Casimir bounds for Cr₁₀ as a 10-site fragment of the face-centred cubic lattice

All 10 sites are Cr³⁺ (s = 3/2). H = Σ J Sᵢ·Sⱼ over 13 bonds (model values, cm⁻¹):
J = 12 on 2–6, 3–6, 5–8, 5–9
J = 6 on 1–2, 3–5, 3–7, 4–8, 5–6, 6–8, 9–10
J = 4 on 4–5, 6–7
Bound E₀, the lowest of its 1,048,576 energies, by splitting H into solvable pieces.

Bounds are rounded outwards (lower ones down, upper ones up). Gaps, the slack and its shares come from the printed numbers.

If H is a sum of pieces, E₀ is at least the sum of their lowest eigenvalues. S(A) sums the spins on the sites A, so S(A)² = Σ s(s+1) + 2Σ Sᵢ·Sⱼ. Two such spins of sizes a and b, coupled to c (written a ⊗ b → c), have S(A)·S(B) = [c(c+1) − a(a+1) − b(b+1)]/2. Images are under (1 10)(2 9)(3 8)(4 7)(5 6).

Minimizing each bond, E₀ ≥ −7×6×(3/2)×(3/2 + 1) − 4×12×(3/2)×(3/2 + 1) − 2×4×(3/2)×(3/2 + 1) = −367.5. That would need S₅·S(3,4,6,8,9) = −5×3.75 = −18.75, below its minimum −12.75.

A star is a site with some of its neighbours. A linear program shares the couplings among stars:
  3 S₅·S(3,4,6,8,9) ≥ −3×(3/2)×(15/2 + 1) = −38.25; likewise S₆·S(2,3,5,7,8)
  S₅·S(3,4,8,9) ≥ −(3/2)×(6 + 1) = −10.5; likewise S₆·S(2,3,7,8)
  2 S₅·S(3,8,9) ≥ −2×(3/2)×(9/2 + 1) = −16.5; likewise S₆·S(2,3,8)
  6 S₂·S(1,6) ≥ −6×(3/2)×(3 + 1) = −36; likewise S₉·S(5,10)
  6 S₃·S(6,7) ≥ −6×(3/2)×(3 + 1) = −36; likewise S₈·S(4,5)
Pairs in several pieces get their full J: 6 + 3 + 2 + 1 = 12 on 2–6, 3–6; 3 + 2 + 1 = 6 on 3–5; 3 + 1 = 4 on 4–5; 2×3 = 6 on 5–6 (and pairs equivalent by symmetry). So E₀ ≥ −2×38.25 − 2×10.5 − 2×16.5 − 2×36 − 2×36 = −274.5. No weights do better: ⟨Sᵢ·Sⱼ⟩ = −3.75 on 1–2, 3–6, 5–8, 9–10; −2.25 on 2–6, 3–5, 3–7, 4–5, 4–8, 5–6, 5–9, 6–7, 6–8 obeys all such inequalities at this energy. But it makes S(3,5,6)² = 11.25 + 2×(−2×2.25 − 3.75) = −5.25, below its minimum 0.75.

Adding triangles:
  6 S₂·S(1,6) ≥ −6×(3/2)×(3 + 1) = −36; likewise S₉·S(5,10)
  2 S₃·S(5,7) ≥ −2×(3/2)×(3 + 1) = −12; likewise S₈·S(4,6)
  1.5 S(3,5,6)² ≥ 1.5×(1/2)×(3/2) = 1.125; likewise S(5,6,8)²
  2 S(3,6,7)² ≥ 2×(1/2)×(3/2) = 1.5; likewise S(4,5,8)²
  S₅·S(3,9) ≥ −(3/2)×(3 + 1) = −6; likewise S₆·S(2,8)
  5 S₅·S(8,9) ≥ −5×(3/2)×(3 + 1) = −30; likewise S₆·S(2,3)
Pairs in several pieces get their full J: 6 + 5 + 1 = 12 on 2–6; 3 + 2 + 1 = 6 on 3–5; 5 + 4 + 3 = 12 on 3–6; 4 + 2 = 6 on 3–7; 2×3 = 6 on 5–6 (and pairs equivalent by symmetry). Subtract the squares' s(s+1) terms, 21×3.75 = 78.75. So E₀ ≥ −2×36 − 2×12 + 2×1.125 + 2×1.5 − 2×6 − 2×30 − 78.75 = −241.5. Bicliques such as S(3,6)·S(5,7) gain nothing.

S(A)², S(B)² and S(A)·S(B) commute, so mixed pieces are solvable too, bonded or not:
  (15/4) S₅·S(3,6,8,9) + (7/10) S(3,6,8,9)² is least at 3/2 ⊗ 4 → 5/2: (15/4)×(−15/2) + (7/10)×20 = −113/8 [2 images]
  −(7/5) S₂·S(3,5,8) + (17/40) S(3,5,8)² is least at 3/2 ⊗ 3/2 → 3: −(7/5)×(9/4) + (17/40)×(15/4) = −249/160 [2 images]
  (21/10) S₅·S(4,8,9) + (9/20) S(4,8,9)² is least at 3/2 ⊗ 7/2 → 2: (21/10)×(−27/4) + (9/20)×(63/4) = −567/80 [2 images]
  6 S₂·S(1,6) ≥ −6×(3/2)×(3 + 1) = −36; likewise S₉·S(5,10)
  −(9/10) S₂·S(3,7) + (13/20) S(3,7)² is least at 3/2 ⊗ 1 → 5/2: −(9/10)×(3/2) + (13/20)×2 = −1/20 [2 images]
  (19/5) S₃·S(6,7) + (19/20) S(6,7)² is least at 3/2 ⊗ 3 → 3/2: (19/5)×(−6) + (19/20)×12 = −57/5 [2 images]
  (1/10) S₅·S(8,9) ≥ −(1/10)×(3/2)×(3 + 1) = −3/5; likewise S₆·S(2,3)
  (1/20) S₂·S₆ ≥ −(1/20)×(3/2)×(3/2 + 1) = −3/16; likewise S₅·S₉
  −(9/2) S₃·S₈ ≥ −(9/2)×(3/2)×(3/2) = −81/8
  −(3/2) S₅·S₆ ≥ −(3/2)×(3/2)×(3/2) = −27/8
Pairs in several pieces get their full J: 7/5 + 9/10 − 9/10 − 7/5 = 0 on 2–3; 7/5 − 7/5 = 0 on 2–5, 2–8; 6 + 15/4 + 21/10 + 1/10 + 1/20 = 12 on 2–6; 9/10 − 9/10 = 0 on 2–7; 15/4 + 7/5 + 17/20 = 6 on 3–5; 19/5 + 15/4 + 21/10 + 7/5 + 17/20 + 1/10 = 12 on 3–6; 19/5 + 13/10 + 9/10 = 6 on 3–7; 2×7/5 + 2×17/20 − 9/2 = 0 on 3–8; 21/10 + 19/10 = 4 on 4–5; 2×15/4 − 3/2 = 6 on 5–6 (and pairs equivalent by symmetry). Subtract the squares' s(s+1) terms, (69/4)×(15/4) = 1035/16. So E₀ ≥ −2×113/8 − 2×249/160 − 2×567/80 − 2×36 − 2×1/20 − 2×57/5 − 2×3/5 − 2×3/16 − 81/8 − 27/8 − 1035/16 = −1101/5.

Any state's mean energy bounds E₀ from above. A collinear state with 2, 3, 8, 9 down frustrates 4–5, 5–6, 6–7 and gives −4×27 − 6×13.5 + 2×9 + 13.5 = −157.5. In a coupled state Sᵢ acts as gᵢS(A) (projection theorem), with g = 1 at first. Joining A to B adds the energy K times the product S(A)·S(B), where K = Σ J gᵢgⱼ over the bonds between them:
  Align S(1,6) to 3: g = 1/2.
  Align S(5,10) to 3: g = 1/2.
  S(1,6) with S₂, 3 ⊗ 3/2 → 3/2: product (3.75 − 12 − 3.75)/2 = −6, K = 6×(1/2) + 12×(1/2) = 9, energy −54; g scales by (12 − 6)/3.75 = 8/5 and −3/5.
  S(1,2,6) with S₄, 3/2 ⊗ 3/2 → 3: product (12 − 3.75 − 3.75)/2 = 2.25, K = 0, energy 0; g scales by 1/2 and 1/2.
  S(5,10) with S₉, 3 ⊗ 3/2 → 3/2: product (3.75 − 12 − 3.75)/2 = −6, K = 12×(1/2) + 6×(1/2) = 9, energy −54; g scales by (12 − 6)/3.75 = 8/5 and −3/5.
  S(1,2,4,6) with S(5,9,10), 3 ⊗ 3/2 → 9/2: product (24.75 − 12 − 3.75)/2 = 4.5, K = 4×(1/2)×(4/5) + 6×(2/5)×(4/5) = 3.52, energy 15.84; g scales by (12 + 4.5)/24.75 = 2/3 and 1/3.
  S(1,2,4,5,6,9,10) with S₈, 9/2 ⊗ 3/2 → 3: product (12 − 24.75 − 3.75)/2 = −8.25, K = 6×(1/3) + 12×(4/15) + 6×(4/15) = 6.8, energy −56.1; g scales by (24.75 − 8.25)/12 = 11/8 and −3/8.
  S(1,2,4,5,6,8,9,10) with S₇, 3 ⊗ 3/2 → 9/2: product (24.75 − 12 − 3.75)/2 = 4.5, K = 4×(11/30) = 22/15, energy 6.6; g scales by (12 + 4.5)/24.75 = 2/3 and 1/3.
  S(1,2,4…10) with S₃, 9/2 ⊗ 3/2 → 3: product (12 − 24.75 − 3.75)/2 = −8.25, K = 6×(11/45) + 12×(11/45) + 6×(1/3) = 6.4, energy −52.8.
So E₀ ≤ −2×54 + 15.84 − 56.1 + 6.6 − 52.8 = −194.46, with S = 3.

method | certified E₀ | relative gap to −203.40
13 bonds | ≥ −367.50 | 81%
+ 64 stars | ≥ −274.50 | 35%
+ 4 triangles | ≥ −241.50 | 19%
+ 3 bicliques | ≥ −241.50 | 19%
18 pieces as above | ≥ −220.20 | 8.3%
best mixed pieces found (0.8 s) | ≥ −218.09 | 7.2%
SDP, ⟨O†O⟩ ≥ 0 for O linear in the spins (25 moments, <0.1 s) | ≥ −265.07 | 30%
SDP, O quadratic (560 moments, 0.4 s) | ≥ −205.37 | 0.97%
collinear | ≤ −157.50 | 23%
coupled | ≤ −194.46 | 4.4%
matrix-product state (80 multiplets kept, S = 3, 1 s) | ≤ −203.40 | 0

Uncertified ⟨Sᵢ·Sⱼ⟩, averaged over images, in the matrix-product state (coupled state in brackets): −2.91 (−3.00) on 1–2, −2.95 (−3.00) on 2–6, −1.87 (−2.11) on 3–5, −2.72 (−2.11) on 3–6, −2.61 (−2.75) on 3–7, 1.68 (1.73) on 4–5, 1.32 (1.44) on 5–6. The last split's slack, −203.4 + 220.2 = 16.8, divides among its pieces by how far their means in that state (from unrounded correlations) exceed their minima:
piece | mean | minimum | share with images
2.1 S₅·S(4,8,9) + 0.45 S(4,8,9)² | −5.3 | −7.0875 | 21%
3.8 S₃·S(6,7) + 0.95 S(6,7)² | −9.94 | −11.4 | 17%
−0.9 S₂·S(3,7) + 0.65 S(3,7)² | 1.1 | −0.05 | 14%
6 S₂·S(1,6) | −35.15 | −36 | 10%
3.75 S₅·S(3,6,8,9) + 0.7 S(3,6,8,9)² | −13.28 | −14.125 | 10%
−4.5 S₃·S₈ | −8.6 | −10.125 | 9%
−1.4 S₂·S(3,5,8) + 0.425 S(3,5,8)² | −0.81 | −249/160 | 9%
−1.5 S₅·S₆ | −2.0 | −3.375 | 8%
0.05 S₂·S₆ | −0.147 | −0.1875 | <0.5%
0.1 S₅·S(8,9) | −0.567 | −0.6 | <0.5%
Rounding makes the shares total 98%.